Consistent marginals for the spin-3/2 XXZ chain with single-ion anisotropy and a field along z

Each site n ∈ ℤ has a spin Sₙ of length 3/2 (ħ = 1), and

H = Σₙ [SˣₙSˣₙ₊₁ + SʸₙSʸₙ₊₁ + 1.5 SᶻₙSᶻₙ₊₁ + (Sᶻₙ)² − 2.25 Sᶻₙ].

Bound the ground-state energy per site, e, by requiring a cluster's density matrix to look translation invariant.

Gaps and percentages come from the printed, rounded numbers, unless stated otherwise.

On S₁S₂S₃, sharing each term equally among its copies gives

K = (1/2) (Sˣ₁Sˣ₂ + Sʸ₁Sʸ₂ + Sˣ₂Sˣ₃ + Sʸ₂Sʸ₃) + (3/4) (Sᶻ₁Sᶻ₂ + Sᶻ₂Sᶻ₃) + (1/3) [(Sᶻ₁)² + (Sᶻ₂)² + (Sᶻ₃)²] − (3/4) (Sᶻ₁ + Sᶻ₂ + Sᶻ₃),

whose translates add up to H. The lowest sectors of K begin at −2.871 for total Sᶻ = ½ (12 states), −3.2284 for 3/2 (10) and −2.401 for 5/2 (6). So e ≥ −3.229 (bounds are verified and rounded outwards). Averaged over translations, the true state has the same reduced density matrix (marginal) on S₁S₂ and S₂S₃, and minimizing ⟨K⟩ under that condition raises the bound to −2.742. To see what matters, each row below requires one more operator to have the same mean on all its copies in the cluster. Each was picked for its gain and simplicity, from up to 13 tried at that step.

operator | copies' means in the previous optimal density matrix | e ≥ | part of the full gain so far
Sᶻₙ | 1.08, −0.65, 1.08 | −2.841 | 80%
(Sᶻₙ)² | 0.62, 0.92, 0.62 | −2.746 | 99%

The multipliers of these conditions add terms that cancel between translates. Rounded, they give the certificate

K′ = 0.5 (Sˣ₁Sˣ₂ + Sʸ₁Sʸ₂) + 0.5 (Sˣ₂Sˣ₃ + Sʸ₂Sʸ₃) + 0.75 Sᶻ₁Sᶻ₂ + 0.75 Sᶻ₂Sᶻ₃ + (Sᶻ₂)² − 0.4 Sᶻ₁ − 1.45 Sᶻ₂ − 0.4 Sᶻ₃.

The lowest sectors of K′ begin at −2.751 for total Sᶻ = −3/2, −2.735 for −½, −2.749 for ½ and −2.742 for 3/2. So e ≥ −2.751. The last row's −2.746 uses the multipliers before rounding, and the full −2.742 uses all the conditions, in separate certificates.

On S₁…S₄, equal shares give −2.851, and equal marginals on S₁S₂S₃ and S₂S₃S₄ give −2.680.

operator | copies' means in the previous optimal density matrix | e ≥ | part of the full gain so far | lost if only this row is dropped (from unrounded values)
Sᶻₙ(Sᶻₙ₊₁)² | 0.34, 0.01, −0.41 | −2.769 | 48% | 0.3%
SˣₙSˣₙ₊₁ + SʸₙSʸₙ₊₁ | −2.48, −2.14, −2.48 | −2.730 | 71% | 0.7%
SᶻₙSᶻₙ₊₁ | −0.292, −0.368, −0.288 | −2.703 | 87% | under 0.1%
Sᶻₙ | 0.34, 0.22, 0.22, 0.35 | −2.692 | 93% | 13%
(Sᶻₙ)² | 0.60, 0.75, 0.73, 0.61 | −2.681 | 99% | 6%

Rounded, the multipliers of these conditions give

K″ = 0.2 (Sˣ₁Sˣ₂ + Sʸ₁Sʸ₂) + 0.65 (Sˣ₂Sˣ₃ + Sʸ₂Sʸ₃) + 0.15 (Sˣ₃Sˣ₄ + Sʸ₃Sʸ₄) + 0.45 Sᶻ₁Sᶻ₂ + 0.5 Sᶻ₂Sᶻ₃ + 0.55 Sᶻ₃Sᶻ₄ + 0.05 (Sᶻ₁)² + 0.4 (Sᶻ₂)² + 0.45 (Sᶻ₃)² + 0.1 (Sᶻ₄)² − 0.3 Sᶻ₁ − 0.8 Sᶻ₂ − 0.8 Sᶻ₃ − 0.35 Sᶻ₄ + 0.05 Sᶻ₁(Sᶻ₂)² − 0.05 Sᶻ₃(Sᶻ₄)².

The lowest sectors of K″ begin at −2.553 for total Sᶻ = 0, −2.687 for 1 and −2.6884 for 2. So e ≥ −2.689. The last row's −2.681 uses the multipliers before rounding, and the full −2.680 uses all the conditions, in separate certificates.

Matrix-product states of bond dimension χ give e ≤ −2.461 (χ = 2), −2.524 (χ = 4), −2.538 (χ = 8) and −2.540 (χ = 16 to 32). The best product state found has −1.995, so the correlation energy is about 0.545. The table's three lower bounds impose no condition, equal means for the terms of H, and equal marginals. The gap from the third to −2.540 is given relative to the correlation energy.

cluster | states | no condition | terms of H | marginals | gap | time
S₁S₂ | 16 | −3.213 | −3.213 | −3.213 | 123% | 0.3 s
S₁S₂S₃ | 64 | −3.229 | −2.746 | −2.742 | 37% | 0.07 s
S₁…S₄ | 256 | −2.851 | −2.682 | −2.680 | 26% | 0.2 s

Hence −2.680 ≤ e ≤ −2.540. The lower bound comes from the marginals on S₁…S₄, by a separate certificate that is not printed. On S₁…S₄, operators outside H close 1% of the gap left at −2.682.

uncertified mean | optimum on 3 spins | on 4 | trial state
SˣₙSˣₙ₊₁ + SʸₙSʸₙ₊₁ | −2.386 | −2.335 | −2.229
SᶻₙSᶻₙ₊₁ | −0.248 | −0.352 | −0.245
(Sᶻₙ)² | 0.716 | 0.746 | 0.752
Sᶻₙ | 0.311 | 0.250 | 0.309

The optimum has entropy 0.99 bits on S₁S₂S₃ but 1.81 on S₁S₂, a drop that no translation-invariant state can have. On S₁…S₄ the drop is 1.7 bits.

With coefficient g on O = Sᶻₙ, equal marginals within S₁…S₄ and freshly optimized trial states with χ ≤ 16 give:

g | e ≥ | e ≤ | product state | gap | ⟨O⟩ at the optimum | in the trial state
−0.5625 | −2.366 | −2.217 | −1.631 | 25% | 0.000 | 0.075
−1.125 | −2.417 | −2.281 | −1.703 | 24% | 0.155 | 0.152
−2.25 | −2.680 | −2.540 | −1.995 | 26% | 0.250 | 0.309
−3.375 | −3.111 | −2.977 | −2.481 | 27% | 0.500 | 0.469
−4.5 | −3.703 | −3.596 | −3.163 | 25% | 0.618 | 0.631